Choosing moments to bound the energy of a seven-site cluster with nine bonds in the attractive Hubbard model

The seven sites have one orbital each, and the nine bonds are 1–2–…–7, 1–4, 2–5 and 5–7. The Hamiltonian is H = −t Σ hᵢⱼ + Σ εᵢnᵢ + U Σ nᵢ↑nᵢ↓, where hᵢⱼ = Σσ (c†ᵢσ cⱼσ + h.c.) hops along a bond. Here t = 1 and U = −4, so energies are in units of t. The site energy εᵢ is −1 on site 5, and 0 elsewhere.

E₀ is the lowest energy of this finite lattice model with nine electrons. Which of 11 families of constraints raise a lower bound on it most cheaply?

Bounds are rounded outwards (lower ones down, upper ones up), and in the table of candidates, shares between 1.5% and 2% are rounded down. Unless stated otherwise, gaps and percentages come from the printed numbers.

The one-electron levels are −3.082, −1.639, 0 (twice), 0.332, 1 and 2.389, so nine free electrons leave an open shell, with one in the orbital at 0.332, at a total of −9.11. With the interaction, the best determinant found gives E₀ ≤ −21.652, and a Lanczos vector of spin 1/2 over 735 determinants gives E₀ ≤ −22.373. Their difference, 0.721, serves as the correlation energy.

A ground state chosen with total Sᶻ = ½ makes the matrix ⟨A†B⟩ positive semidefinite for A, B in any list of operators, and has ⟨A†(Σnᵢ − 9)⟩ = ⟨A†(Sᶻ − ½)⟩ = 0, so the least ⟨H⟩ under these conditions is a lower bound. The first list has 1, cᵢσ, nᵢ, nᵢ↑nᵢ↓, cᵢ↑cᵢ↓, the spins Sᵢ and their adjoints. Averaging over the eight permutations of the sites that preserve H leaves 120 unknown moments, and the bound is −25.110, which up to rounding is the free value plus U for four pairs. No state has the optimal moments found. They make site 2 empty, single and double with probabilities p₀ = 0.250, p₁ = 0.003 and p₂ = 0.747, for which Cauchy–Schwarz limits √(⟨h₁₂⟩² + ⟨h₂₃⟩² + ⟨h₂₅⟩²) to √(8p₁)(√p₀ + √p₂) = 0.21, yet they have √(0.870² + 0.870² + 0.651²) = 1.39.

At site 2 the equations of motion are
  [c₂↑, H] = −c₁↑ − c₃↑ − c₅↑ − 4n₂↓c₂↑,
  [n₂↓c₂↑, H] = −4n₂↓c₂↑ − (n₂↓c₁↑ − S⁻₂c₁↓ + c†₁↓c₂↑c₂↓) − (n₂↓c₃↑ − S⁻₂c₃↓ + c†₃↓c₂↑c₂↓) − (n₂↓c₅↑ − S⁻₂c₅↓ + c†₅↓c₂↑c₂↓).
They suggest some of these 11 candidates, each taken together with adjoints, spin-rotated images and i ↔ j:
- Hubbard operators: nᵢ↓cᵢ↑ on the 7 sites
- hops: Σσ c†ᵢσ cⱼσ on the 9 bonds
- singlet pairs: cᵢ↑cⱼ↓ − cᵢ↓cⱼ↑ on the 9 bonds
- spin-dressed electrons: Sᶻᵢcⱼ↑ + S⁻ᵢcⱼ↓ on the 9 bonds
- pair-dressed holes: c†ⱼ↓cᵢ↑cᵢ↓ on the 9 bonds
- spin twists: Sᵢ×Sⱼ on the 9 bonds
- spin-dressed Hubbard operators: Sᶻᵢ(nⱼ↓ − ½)cⱼ↑ + S⁻ᵢ(nⱼ↑ − ½)cⱼ↓ on the 9 bonds
- distant charge dressings: nᵢcₖ↑ on the 8 pairs i, k two bonds apart
- distant pairs: cᵢσ cₖσ′ on the 8 pairs i, k two bonds apart
- three-site operators: the spin-½ parts of c†cc, one factor per site, on the 14 connected triples
- two-site density matrices: ρ ⪰ 0 on the 9 bonds

Each round tries every candidate left. The table gives the share of the remaining gap that it closes, and in brackets the moments that it adds. Of those that close at least 2% and a third of the round's largest share, the best per added moment is kept. A row ends when its family is kept. We stop after six rounds. Figures for sets whose bounds aren't printed use unrounded values.

candidate | round 1 | round 2 | round 3 | round 4 | round 5 | round 6
Hubbard operators | 71% (48) | 60% (26)
hops | 25% (75) | 7% (61) | 1% (61) | 1% (50) | 3% (39) | 4% (23)
singlet pairs | 0% (32) | <0.1% (25) | 1% (25) | 0.3% (25) | 1.6% (16) | 11% (9)
spin-dressed electrons | 39% (150) | 10% (128) | 13% (171) | 11% (270) | 24% (317)
pair-dressed holes | 0% (122) | 12% (108) | 29% (154) | 33% (232)
spin twists | 0% (36) | 9% (36) | <0.1% (36) | 0.1% (36) | 0.2% (36) | 0.1% (29)
spin-dressed Hubbard operators | 7% (172) | 6% (150) | 4% (171) | 3% (289) | 6% (388) | 20% (345)
distant charge dressings | 0% (112) | 0% (112) | 25% (120)
distant pairs | 0% (75) | 0.1% (75) | 1% (63) | 0.1% (53) | 0.2% (40) | 0.1% (40)
three-site operators | 8% (877) | 12% (877) | 17% (1037) | 17% (1257) | 51% (1300) | 79% (1185)
two-site density matrices | 47% (22)

round | added | moments | largest block | seconds for the kept set | E₀ ≥ | gap/correlation energy
1 | two-site density matrices | 142 | 11 | 0.1 | −23.833 | 202%
2 | Hubbard operators | 168 | 11 | 0.1 | −22.964 | 82%
3 | distant charge dressings | 288 | 14 | 0.2 | −22.815 | 61%
4 | pair-dressed holes | 520 | 21 | 0.4 | −22.671 | 41%
5 | spin-dressed electrons | 837 | 28 | 0.9 | −22.600 | 31%
6 | three-site operators | 2022 | 52 | 11 | −22.420 | 6.5%

The pair-dressed holes work together with the two-site density matrices: they raise the bound by under 0.001 in round 1, but by 0.180 in round 2. Once the two-site density matrices are in, the gain from spin-dressed electrons falls from 1.068 to 0.141. Leaving one family out of the final set multiplies its gap by 1.61 (two-site density matrices), 8.6 (Hubbard operators), 2.1 (distant charge dressings), 3.9 (pair-dressed holes), 3.1 (spin-dressed electrons) and 4.8 (three-site operators).

Here are some uncertified moments of the optima found, beside the symmetry-averaged trial state's. Some spin correlations are left out.

moment | round 1 | round 2 | round 6 | trial state
⟨n₁⟩ | 1.517 | 1.562 | 1.543 | 1.584
⟨n₂⟩ | 1.326 | 1.251 | 1.408 | 1.502
⟨n₅⟩ | 1.381 | 1.546 | 1.516 | 1.453
⟨n₆⟩ | 0.966 | 0.914 | 0.790 | 0.687
⟨n₁↑n₁↓⟩ | 0.697 | 0.696 | 0.679 | 0.698
⟨n₂↑n₂↓⟩ | 0.591 | 0.506 | 0.581 | 0.637
⟨n₅↑n₅↓⟩ | 0.578 | 0.653 | 0.607 | 0.549
⟨n₆↑n₆↓⟩ | 0.327 | 0.336 | 0.250 | 0.176
⟨h₁₂⟩ | 0.802 | 0.743 | 0.699 | 0.696
⟨h₂₅⟩ | 0.750 | 0.636 | 0.604 | 0.609
⟨h₅₆⟩ | 0.749 | 0.556 | 0.628 | 0.728
⟨h₆₇⟩ | 1.014 | 1.149 | 1.133 | 1.173
⟨S₁·S₂⟩ | – | – | −0.034 | −0.036
⟨S₂·S₅⟩ | – | – | −0.022 | −0.024
⟨S₅·S₆⟩ | – | – | −0.021 | −0.021
⟨S₆·S₇⟩ | – | – | −0.060 | −0.061

The mean occupations per one-electron orbital, each rounded on its own, are:

level | round 1 | round 2 | round 6 | trial state
−3.082 | 1.991 | 1.975 | 1.944 | 1.951
−1.639 | 1.992 | 1.950 | 1.898 | 1.901
0.000 | 1.807 | 1.656 | 1.771 | 1.887
0.332 | 0.933 | 1.217 | 1.145 | 1.021
1.000 | 0.459 | 0.339 | 0.224 | 0.101
2.389 | 0.012 | 0.206 | 0.247 | 0.252

With the multipliers checked in interval arithmetic, the families kept give −22.420 ≤ E₀ ≤ −22.373. For other values of U, here is the bracket with the first list and Hubbard operators, and the share of it that one more family closes.

U | −8 | −2 | 1 | 2 | 4 | 8 | 16
E₀ ≤ | −37.368 | −15.467 | −6.172 | −3.451 | 1.137 | 9.620 | 25.969
E₀ ≥ | −38.592 | −15.774 | −6.276 | −4.000 | 0.277 | 8.582 | 24.838
hops | 0.1% | 1% | 7% | 2% | 0.1% | 0% | 0%
singlet pairs | 0% | 0% | 2% | 3% | 0.4% | 0% | 0%
spin-dressed electrons | 18% | 35% | 72% | 67% | 58% | 55% | 53%
pair-dressed holes | 25% | 42% | 14% | 9% | 5% | 4% | 2%
spin twists | 0% | 0% | 0% | 0% | 0% | 0% | 0%
spin-dressed Hubbard operators | 9% | 13% | 14% | 17% | 21% | 28% | 36%
distant charge dressings | 14% | 24% | 28% | 12% | 11% | 9% | 6%
distant pairs | 0% | 0% | 0% | 0.4% | 1% | 2% | 1%
three-site operators | 11% | 35% | 32% | 13% | 14% | 14% | 12%
two-site density matrices | 30% | 30% | 35% | 23% | 28% | 30% | 30%